Spectral gap of a quantum graph with seven vertices and 15 wires

The wires are AB, AE, BC, BG, CF, CG, DE, FG of length 1; AD, AF, BD, BE, BF, DG, EF of length 3. The Hamiltonian is −d²/dx², with ψ continuous and outgoing slopes that add up to zero at each vertex, so λ₁ = 0. Bound the gap λ₂. How far does it fall when a wire is cut at its midpoint?

Bounds are rounded outwards (lower ones down, upper ones up). Percentages and ratios come from the printed bounds.

No single cut disconnects the graph, so rearrangement compares it with a ring of the same length 29: λ₂ ≥ 4π²/841 ≥ 0.0469.

From above, take ψ linear on each wire, with A = 4, B = −3, C = −8, D = 11, E = 7, F = −9, G = −6.

wire | ℓ | ∫ψ′² | ∫ψ | ∫ψ²
AB | 1 | 49 | 1/2 | 13/3
AD | 3 | 49/3 | 45/2 | 181
AE | 1 | 9 | 11/2 | 31
AF | 3 | 169/3 | −15/2 | 61
BC | 1 | 25 | −11/2 | 97/3
BD | 3 | 196/3 | 12 | 97
BE | 3 | 100/3 | 6 | 37
BF | 3 | 12 | −18 | 117
BG | 1 | 9 | −9/2 | 21
CF | 1 | 1 | −17/2 | 217/3
CG | 1 | 4 | −7 | 148/3
DE | 1 | 16 | 9 | 247/3
DG | 3 | 289/3 | 15/2 | 91
EF | 3 | 256/3 | −3 | 67
FG | 1 | 9 | −15/2 | 57
all | 29 | 487 | 3/2 | 3002/3

With its mean removed, λ₂ ≤ 487/(3002/3 − (3/2)²/29) = 348/715 ≤ 0.4868.

On all such functions, ∫ψ′² − 0.48∫ψ² has the diagonal (1.387, 2.08, 2.52, 0.4, 1.387, 1.24, 2.373) and the off-diagonals −1.08 for ℓ = 1 and −0.5733 for ℓ = 3. Of its pivots 1.39, 1.24, 1.58, −1.18, 7.70, 0.912, 0.143, one is negative, so these functions' gap exceeds 0.48. The rest of a general ψ vanishes at the vertices, adds its energy without a cross term, and costs at least π²/9. By Cauchy–Schwarz, 1/λ₂ ≤ 1/0.48 + 9/π², so λ₂ ≥ 0.3338. Dividing the wires into equal elements, the same two arguments give:

length | nodes | lower | upper | width/upper | time
1 | 21 | 0.397 | 0.415 | 4.3% | 2 ms
1/2 | 50 | 0.4002 | 0.4043 | 1.0% | 5 ms
1/4 | 108 | 0.4007 | 0.4018 | 0.27% | 10 ms
1/8 | 224 | 0.40089 | 0.40115 | 0.065% | 40 ms

On a wire of length ℓ, a solution of energy k² is fixed by its end values, which allows an exact count. The number of levels below k² is Σ⌊kℓ/π⌋ plus the number of negative Gaussian pivots of the vertex matrix with diagonal Σ cot kℓ and off-diagonals −1/sin kℓ.

Here every kℓ is below π, so only the pivots count.

k | pivots, A to G | count
0.63319 | 2.04, 1.67, 2.37, −4.07, 8.13, 1.06, 0.00071 | 1
0.6332 | 2.04, 1.67, 2.37, −4.07, 8.13, 1.06, −0.00021 | 2

The count alone gives 0.400929 ≤ λ₂ ≤ 0.400943, and its lower bound is 8.5 times the first one.

A cut only removes a constraint, so it cannot raise λ₂. The same count is repeated for each wire.

cut | trial ψ at its vertices | new λ₂ ≥ | new λ₂ ≤ | change of midpoint
DG | 11, −6 | 0.26512 | 0.26513 | −34%
EF | 7, −9 | 0.28162 | 0.28163 | −30%
BD | −3, 11 | 0.29434 | 0.29435 | −27%
AF | 4, −9 | 0.30503 | 0.30504 | −24%
BE | −3, 7 | 0.34064 | 0.34065 | −15%
AB | 4, −3 | 0.29719 | 0.29720 | −26%
AD | 4, 11 | 0.33583 | 0.33584 | −16%
BF | −3, −9 | 0.36848 | 0.36849 | −8.1%
BC | −3, −8 | 0.36160 | 0.36161 | −9.8%
DE | 11, 7 | 0.27416 | 0.27417 | −32%
AE | 4, 7 | 0.36742 | 0.36743 | −8.4%
BG | −3, −6 | 0.38100 | 0.38101 | −5.0%
FG | −9, −6 | 0.36756 | 0.36757 | −8.3%
CG | −8, −6 | 0.39561 | 0.39562 | −1.3%
CF | −8, −9 | 0.39138 | 0.39139 | −2.4%

Among these, the largest fall is 34%, for DG.